Testing eleven moments of five fermion modes

The c are fermion operators, and n = c†c. Does any state have these means?
  (a) ⟨n₁⟩ = 0.3, ⟨n₃⟩ = 0.35, ⟨n₅⟩ = 0.65, ⟨n₁n₃⟩ = 0.2, ⟨n₁n₅⟩ = 0, ⟨n₂n₅⟩ = 0.05, ⟨n₃n₄⟩ = 0.05, ⟨n₅c†₁c₂⟩ = −0.2, ⟨c†₁c†₂c₅c₃⟩ = 0.1, ⟨c†₁c†₃c₅c₄⟩ = −0.4, ⟨c†₂c†₃c₅c₄⟩ = 0.1
  (b) ⟨n₁⟩ = 0.86, ⟨n₃⟩ = 0.76, ⟨n₅⟩ = 0.34, ⟨n₁n₃⟩ = 0.56, ⟨n₁n₅⟩ = 0.04, ⟨n₂n₅⟩ = 0, ⟨n₃n₄⟩ = 0.14, ⟨n₅c†₁c₂⟩ = 0, ⟨c†₁c†₂c₅c₃⟩ = 0.3, ⟨c†₁c†₃c₅c₄⟩ = 0.4, ⟨c†₂c†₃c₅c₄⟩ = 0.1
  (c) ⟨n₁⟩ = 0.88, ⟨n₃⟩ = 0.76, ⟨n₅⟩ = 0.44, ⟨n₁n₃⟩ = 0.58, ⟨n₁n₅⟩ = 0.32, ⟨n₂n₅⟩ = 0.04, ⟨n₃n₄⟩ = 0.4, ⟨n₅c†₁c₂⟩ = 0.18, ⟨c†₁c†₂c₅c₃⟩ = −0.04, ⟨c†₁c†₃c₅c₄⟩ = 0.18, ⟨c†₂c†₃c₅c₄⟩ = 0
  (d) ⟨n₁⟩ = 0.82, ⟨n₃⟩ = 0.36, ⟨n₅⟩ = 0.82, ⟨n₁n₃⟩ = 0.16, ⟨n₁n₅⟩ = 0.64, ⟨n₂n₅⟩ = 0.42, ⟨n₃n₄⟩ = 0.26, ⟨n₅c†₁c₂⟩ = −0.16, ⟨c†₁c†₂c₅c₃⟩ = 0.36, ⟨c†₁c†₃c₅c₄⟩ = 0.08, ⟨c†₂c†₃c₅c₄⟩ = 0.16

(a) For A = x₁·c†₁c₅ + x₂·c†₂c₅ + x₃·c†₃c₁ + x₄·c†₄c₃ with real x, every state has ⟨A†A⟩ = xᵀMx ≥ 0 (the G condition). Here Mᵢⱼ is the real part of ⟨Oᵢ†Oⱼ⟩, for the operators O in A. The given means are real, so the adjoint of each operator has the same mean:
  M₁₁ = ⟨n₅⟩ − ⟨n₁n₅⟩; M₁₂ = −⟨n₅c†₁c₂⟩; M₁₃ = 0; M₁₄ = −⟨c†₁c†₃c₅c₄⟩
  M₂₂ = ⟨n₅⟩ − ⟨n₂n₅⟩; M₂₃ = ⟨c†₁c†₂c₅c₃⟩; M₂₄ = −⟨c†₂c†₃c₅c₄⟩
  M₃₃ = ⟨n₁⟩ − ⟨n₁n₃⟩; M₃₄ = 0
  M₄₄ = ⟨n₃⟩ − ⟨n₃n₄⟩
With the given numbers, M = [[0.65, 0.2, 0, 0.4], [0.2, 0.6, 0.1, −0.1], [0, 0.1, 0.1, 0], [0.4, −0.1, 0, 0.3]]. No principal 2 × 2 minor is negative. Completing squares,
  20xᵀMx = 2(x₂ + x₃)² + (2/3)(4x₁ − x₂ + 3x₄)² + (1/21)(7x₁ + 20x₂)² − (68/7)x₂².

The squared forms are independent, so a negative coefficient makes xᵀMx negative for some x, and no state has these means. For example, A = c†₁c₅ − c†₂c₅ + c†₃c₁ − 2c†₄c₃ demands ⟨n₁⟩ + 4⟨n₃⟩ + 2⟨n₅⟩ − ⟨n₁n₃⟩ − ⟨n₁n₅⟩ − ⟨n₂n₅⟩ − 4⟨n₃n₄⟩ + 2⟨n₅c†₁c₂⟩ − 2⟨c†₁c†₂c₅c₃⟩ + 4⟨c†₁c†₃c₅c₄⟩ − 4⟨c†₂c†₃c₅c₄⟩ ≥ 0, but 0.3 + 4·0.35 + 2·0.65 − 0.2 − 0.05 − 4·0.05 + 2·(−0.2) − 2·0.1 + 4·(−0.4) − 4·0.1 = −0.05.

(b) With the given numbers, M = [[0.3, 0, 0, −0.4], [0, 0.34, 0.3, −0.1], [0, 0.3, 0.3, 0], [−0.4, −0.1, 0, 0.62]]. Completing squares,
  50xᵀMx = 15(x₂ + x₃)² + (1/2)(2x₂ − 5x₄)² + (5/3)(3x₁ − 4x₄)² − (49/6)x₄².

No state has these means: A = c†₁c₅ + c†₂c₅ − c†₃c₁ + c†₄c₃ demands ⟨n₁⟩ + ⟨n₃⟩ + 2⟨n₅⟩ − ⟨n₁n₃⟩ − ⟨n₁n₅⟩ − ⟨n₂n₅⟩ − ⟨n₃n₄⟩ − 2⟨n₅c†₁c₂⟩ − 2⟨c†₁c†₂c₅c₃⟩ − 2⟨c†₁c†₃c₅c₄⟩ − 2⟨c†₂c†₃c₅c₄⟩ ≥ 0, but 0.86 + 0.76 + 2·0.34 − 0.56 − 0.04 − 0.14 − 2·0.3 − 2·0.4 − 2·0.1 = −0.04.

(c) With the given numbers, M = [[0.12, −0.18, 0, −0.18], [−0.18, 0.4, −0.04, 0], [0, −0.04, 0.3, 0], [−0.18, 0, 0, 0.36]]. Completing squares,
  50xᵀMx = (9/2)(−x₁ + 2x₄)² + (3/2)(x₁ − 6x₂)² + (1/15)(−2x₂ + 15x₃)² − (514/15)x₂².

No state has these means: A = 2c†₁c₅ + c†₂c₅ + c†₄c₃ demands ⟨n₃⟩ + 5⟨n₅⟩ − 4⟨n₁n₅⟩ − ⟨n₂n₅⟩ − ⟨n₃n₄⟩ − 4⟨n₅c†₁c₂⟩ − 4⟨c†₁c†₃c₅c₄⟩ − 2⟨c†₂c†₃c₅c₄⟩ ≥ 0, but 0.76 + 5·0.44 − 4·0.32 − 0.04 − 0.4 − 4·0.18 − 4·0.18 = −0.2.

(d) With the given numbers, M = [[0.18, 0.16, 0, −0.08], [0.16, 0.4, 0.36, −0.16], [0, 0.36, 0.66, 0], [−0.08, −0.16, 0, 0.1]]. Completing squares,
  50xᵀMx = (3/11)(6x₂ + 11x₃)² + (1/5)(−4x₁ − 8x₂ + 5x₄)² + (1/145)(29x₁ + 8x₂)² − (976/319)x₂².

No state has these means: A = c†₁c₅ − 2c†₂c₅ + c†₃c₁ − 2c†₄c₃ demands ⟨n₁⟩ + 4⟨n₃⟩ + 5⟨n₅⟩ − ⟨n₁n₃⟩ − ⟨n₁n₅⟩ − 4⟨n₂n₅⟩ − 4⟨n₃n₄⟩ + 4⟨n₅c†₁c₂⟩ − 4⟨c†₁c†₂c₅c₃⟩ + 4⟨c†₁c†₃c₅c₄⟩ − 8⟨c†₂c†₃c₅c₄⟩ ≥ 0, but 0.82 + 4·0.36 + 5·0.82 − 0.16 − 0.64 − 4·0.42 − 4·0.26 + 4·(−0.16) − 4·0.36 + 4·0.08 − 8·0.16 = −0.2.